Lower bounds from smaller clusters, for charges (−1, −3, +6, −2) of masses (3, 3, 2, 1) in a plane

Four point charges move in a continuous plane, with H = Σ pᵢ²/2mᵢ + Σᵢ<ⱼ qᵢqⱼ/rᵢⱼ and ħ = 1. Particles 1 to 4 have charges −1, −3, +6, −2 and masses 3, 3, 2, 1. E is the bottom of the spectrum, at zero total momentum. Labels such as 13 name groups of particles. Bound E by splitting H.

Bounds are rounded outwards (lower ones down, upper ones up). Gaps, and percentages of them, come from the printed numbers.

If H is split into pieces, E is at least the sum of their ground energies. An attraction −g/r with kinetic energy νk²/2, where the momentum k is conjugate to the separation, has the ground energy −2g²/ν. An isolated pair has ν = 1/mᵢ + 1/mⱼ:
attracting pairs | g | ν | energy alone
13 | 6 | 5/6 | −86.4
23 | 18 | 5/6 | −777.6
34 | 12 | 1.5 | −192

Drop the repulsions (12, 14, 24) and divide each particle's kinetic energy equally among its attractions. Rounded down, the pairs get ν₁₃ = ν₂₃ = 0.5; ν₃₄ = 7/6, so E ≥ −2[36/0.5 + 324/0.5 + 144/(7/6)] ≥ −1686.9. Better, particle 3 gives all to 23. Then ν₁₃ = 1/3; ν₂₃ = 5/6; ν₃₄ = 1, and E ≥ −2[36/(1/3) + 324/(5/6) + 144/1] = −1281.6.

At zero total momentum p₁ can be eliminated, and any combination Σcₙpₙ with cⱼ − cᵢ = 1 (and c₁ = 0) is conjugate to the separation of i and j. A semidefinite program picks
k₁₃ = 0.89p₂ + p₃ + 0.816p₄, ν₁₃ = 0.588
k₂₃ = −0.487p₂ + 0.513p₃ + 0.046p₄, ν₂₃ = 0.817
k₃₄ = −0.069p₂ − 0.151p₃ + 0.849p₄, ν₃₄ = 1.301
To three decimals, Σνk² is 0.666p₂² + 0.833p₃² + 1.331p₄² + 0.666p₂·p₃ + 0.665p₂·p₄ + 0.665p₃·p₄, and twice the kinetic energy is 0.667p₂² + 0.833p₃² + 1.333p₄² + 0.667p₂·p₃ + 0.667p₂·p₄ + 0.667p₃·p₄. Unrounded, the latter minus the former is positive semidefinite. So E ≥ −2[36/0.588 + 324/0.817 + 144/1.301] ≥ −1137.0.

A triple can also keep part of a repulsion. Each takes a positive part of the kinetic form, which fixes its three ν (rounded here, with their shares of the isolated values; the rest of each is spent in triples that lack that pair). Its energy is at least inf (hφ)/φ for its Hamiltonian h and any φ > 0 (Barta). Here log φ is a polynomial of 255 terms in compactified distances, and Bernstein expansions verify the infimum. With optimized shares:
123: potential −3.78/r₁₃ − 7.38/r₂₃ + 3/r₁₂, with ν₁₃ = 0.3952 (47%), ν₂₃ = 0.3421 (41%), ν₁₂ = 0.2375 (36%). Its pair 23 alone would have −318.4, and the triple is above −328.77.
134: potential −2.22/r₁₃ − 2.76/r₃₄ + 2/r₁₄, with ν₁₃ = 0.3206 (38%), ν₃₄ = 0.4442 (30%), ν₁₄ = 0.3981 (30%). Its pair 34 alone would have −34.30, and the triple is above −40.90.
234: potential −10.62/r₂₃ − 9.24/r₃₄ + 6/r₂₄, with ν₂₃ = 0.4906 (59%), ν₃₄ = 1.0071 (67%), ν₂₄ = 0.7817 (59%). Its pair 23 alone would have −459.8, and the triple is above −497.33.
So E ≥ −328.77 − 40.90 − 497.33 ≥ −867.0.

From above, 200 correlated Gaussians give E ≤ −856.0, in ball arithmetic. Relative to that energy:
pieces | E ≥ | gap | seconds
pairs, equal shares | −1686.9 | 97% | –
pairs, tuned shares | −1281.6 | 50% | –
pairs, mixed momenta | −1137.0 | 33% | 0.02
triples | −867.0 | 1.3% | 130
Thus −867.0 ≤ E ≤ −856.0, from the row for triples. Triples close 96% of the gap that pairs leave.

The rest is uncertified. The triples' own trial energies add up to −861.1, so up to about 54% of their gap comes from bounding them, and the rest from the splitting. With the repulsions dropped, the best triples would give about −1120. In the Gaussian state the repulsion is 50.1 (12), 20.4 (14) and 106 (24), or 63% of the pairs' gap of 281.0. Each triple's mean in that state exceeds its bound. The last column is the loss, relative to |E|, of the best splitting without that triple and its copies.
triple | mean | excess, over all copies | loss without it
123 | −324.64 | 4.13 | 9.3%
134 | −38.58 | 2.32 | 2.6%
234 | −492.79 | 4.54 | 18%

The relaxations' optimal ⟨1/r⟩, beside the Gaussian state's:
pairs | coupling | pairs' optimum | triples' optimum | Gaussians
12 | +3 | dropped | 17 | 16.7
13 | −6 | 40.8 | 20 | 18.2
14 | +2 | dropped | 9.3 | 10.2
23 | −18 | 88.1 | 85 | 85.6
24 | +6 | dropped | 17 | 17.6
34 | −12 | 36.9 | 20 | 19.8